A moment bootstrap for the t–J–V model on the pyrochlore lattice at n = 1/2

Spin-½ electrons move on an infinite three-dimensional lattice with sites A, B, C and D in each cell, and the operators c are projected so that no site is doubly occupied. Each cell's bonds, with the far end's cell offset in brackets, are A–B, A–C, A–D, B–C, B–D, C–D, B–A(1,0,0), C–A(0,1,0), D–A(0,0,1), B–D(1,0,−1), B–C(1,−1,0), C–D(0,1,−1). Each site has six bonds.

  H = Σ_bonds [−t T_ij + V n_i n_j + J(S_i·S_j − (1/4) n_i n_j)],

with T_ij = Σ_σ (c†_iσ c_jσ + h.c.), n_i = n_i↑ + n_i↓ and S_i the spin at i. Here t = −1, V = 1 and J = 0.3. There are n = 1/2 electrons per site, or 2 per cell, and e is the ground-state energy per site. Which families of operators raise the lower bound on e most?

Bounds on e are rounded outwards (lower ones down, upper ones up), and a tiny safety margin can shift even round values. Gaps and percentages come from the rounded bounds.

For any operators O_a, the matrix ⟨O_a† O_b⟩ is positive semidefinite. The expectation values (moments) of a ground state averaged over the symmetries of H obey this. So the least energy of all symmetric moments that do, and that have the given density, is a lower bound, which a sum of squares certifies. Sites are named by position, so B100 is site B of cell (1,0,0). The equation of motion
  [c↑(A111), H] = [c↑(B011) + c↑(C101) + c↑(D110) + c↑(B111) + c↑(C111) + c↑(D111)] + 0.925 [n(B011) + n(C101) + n(D110) + n(B111) + n(C111) + n(D111)] c↑(A111) + 0.15([S(B011) + S(C101) + S(D110) + S(B111) + S(C111) + S(D111)]·σ c(A111))↑ − 0.5 n(A111) [c↑(B011) + c↑(C101) + c↑(D110) + c↑(B111) + c↑(C111) + c↑(D111)] + (S(A111)·σ [c(B011) + c(C101) + c(D110) + c(B111) + c(C111) + c(D111)])↑
suggests which O to try, with σ the Pauli matrices.

Positive density matrices on single bonds, kept throughout, give e ≥ −3.0001. At that optimum the amplitudes g = ⟨c†_i↑ c_j↑⟩ around a site have Σg² = 6 × 0.250² ≈ 0.375, above Pauli's limit ⟨n↑⟩(1 − ⟨n↑⟩) = 0.250 × 0.750 ≈ 0.188. Operators are taken from windows: those of radius 0 to 3, counted in bonds, around the sites A000 B000 hold 2, 10, 34 and 90 sites. Taking as O every c_i and c†_i in the largest window gives −1.0001. That optimum has Σg² = 6 × 0.0833² ≈ 0.042. The site is empty, spin up or spin down with probabilities 0.500, 0.250 and 0.250, and Cauchy–Schwarz limits Σg² to 0.500 × 0.250 ≈ 0.125.

Upper bounds come from trial states. Uncorrelated sites, filled at random, have energy 0.69375. A Fermi sea with one fixed spin direction on each site (a net spin of 0.25 per site) gives e ≤ −0.3323. Separate rods holding 17/24 of the bonds, in matrix-product states of bond dimension 50, give e ≤ −0.1681. A gap is the distance from a lower bound to −0.3323, relative to the energy 0.69375 + 0.3323 ≈ 1.0261 gained over the uncorrelated sites.

Each round now tries every remaining family and keeps the best. One-site operators fill the window of radius 2, and the others that of radius 1, which has 18 bonds. Here a pair i, j is a bond; a triple i, j, k is any three connected sites; l is two bonds from i; ñ_i = n_i − 2/3. Adjoints and all spin components are included. The 5-site ρ is the density matrix of the sites A000 B000 C000 D000 A001. Trials above a size limit were skipped. Each entry is the rise of the rounded lower bound, in percent of the distance 0.6678 from −1.0001 to the upper bound, and 0 stands for anything under 0.05.
family | new moments at first | round 1 | round 2 | round 3 | round 4 | round 5
{n_i, S_i, c†_i c_j} | 179 | 78.8 | kept | kept | kept | kept
c_i c_j | 39 | 36.3 | 2.9 | 0 | 0.4 | 0
ñ_i c_j | 179 | 56.5 | 0.1 | 0 | 0.2 | 1.0
S_i c_j | 236 | 0 | 3.0 | 0.2 | 0.5 | kept
S_i S_j | 55 | 0 | 1.5 | 1.1 | kept | kept
ñ_i ñ_j c_k | 897 | 46.8 | 0 | 0 | 0.1 | not tried
c_i c_j c_k | 389 | 52.4 | 0 | 0 | 0.3 | 0
c_i c_l | 66 | 0 | 0 | 0 | 0 | 0
S_i c_l | 389 | 0 | 0 | 0 | 0 | 0.1
5-site ρ | 275 | 66.1 | 3.1 | kept | kept | kept
Once {n_i, S_i, c†_i c_j} is in, the gain from S_i c_j grows from 0% to 3.0%. Once {n_i, S_i, c†_i c_j} is in, the gain from S_i S_j grows from 0% to 1.5%. Most of what 5-site ρ offered in round 1 is also supplied by {n_i, S_i, c†_i c_j}. Most of what ñ_i c_j offered in round 1 is also supplied by {n_i, S_i, c†_i c_j}.

In the ladder each row adds to those above it. The last columns are some uncertified means at one optimum. Sums and limits use their unrounded values.
added | moments | largest matrix | seconds for this solve alone | lower bound | gap | T_ij | S_i·S_j | n_i n_j | Σg² | its Cauchy–Schwarz limit
bonds only | 4 | 2 | <0.1 | −3.0001 | 260% | −1.000 | 0.000 | 0.000 | 0.375 | 0.125
c_i | 54 | 90 | 0.2 | −1.0001 | 65% | −0.333 | 0.000 | 0.000 | 0.042 | 0.125
{n_i, S_i, c†_i c_j} | 233 | 90 | 0.5 | −0.4737 | 14% | −0.318 | −0.068 | 0.195 | 0.038 | 0.125
5-site ρ | 483 | 90 | 0.9 | −0.4529 | 12% | −0.324 | −0.035 | 0.199 | 0.039 | 0.125
S_i S_j | 597 | 90 | 0.9 | −0.4453 | 11% | −0.317 | −0.040 | 0.195 | 0.038 | 0.125
S_i c_j | 804 | 126 | 2 | −0.4422 | 11% | −0.319 | −0.026 | 0.195 | 0.038 | 0.125
ñ_i c_j | 1043 | 162 | 4 | −0.4357 | 10% | −0.327 | 0.001 | 0.196 | 0.040 | 0.125

From the bound −0.4357 after round 5, leaving out S_i c_j costs 0.0085; c_i costs 0.0065; ñ_i c_j costs 0.0065; {n_i, S_i, c†_i c_j} costs 0.0031; 5-site ρ costs 0.0028; S_i S_j costs 0.0018.

The gap 0.1034 of the best bound splits among the terms of H by the difference of their uncertified means:
term | coefficient per site | mean in the bound | in the best trial state | part of the gap
T_ij | 3 | −0.3267 | −0.3331 | −0.0192
S_i·S_j | 0.9 | 0.0011 | 0.0556 | 0.0491
n_i n_j | 2.775 | 0.1958 | 0.2223 | 0.0735

Result: −0.4357 ≤ e ≤ −0.3323, a gap of 10%.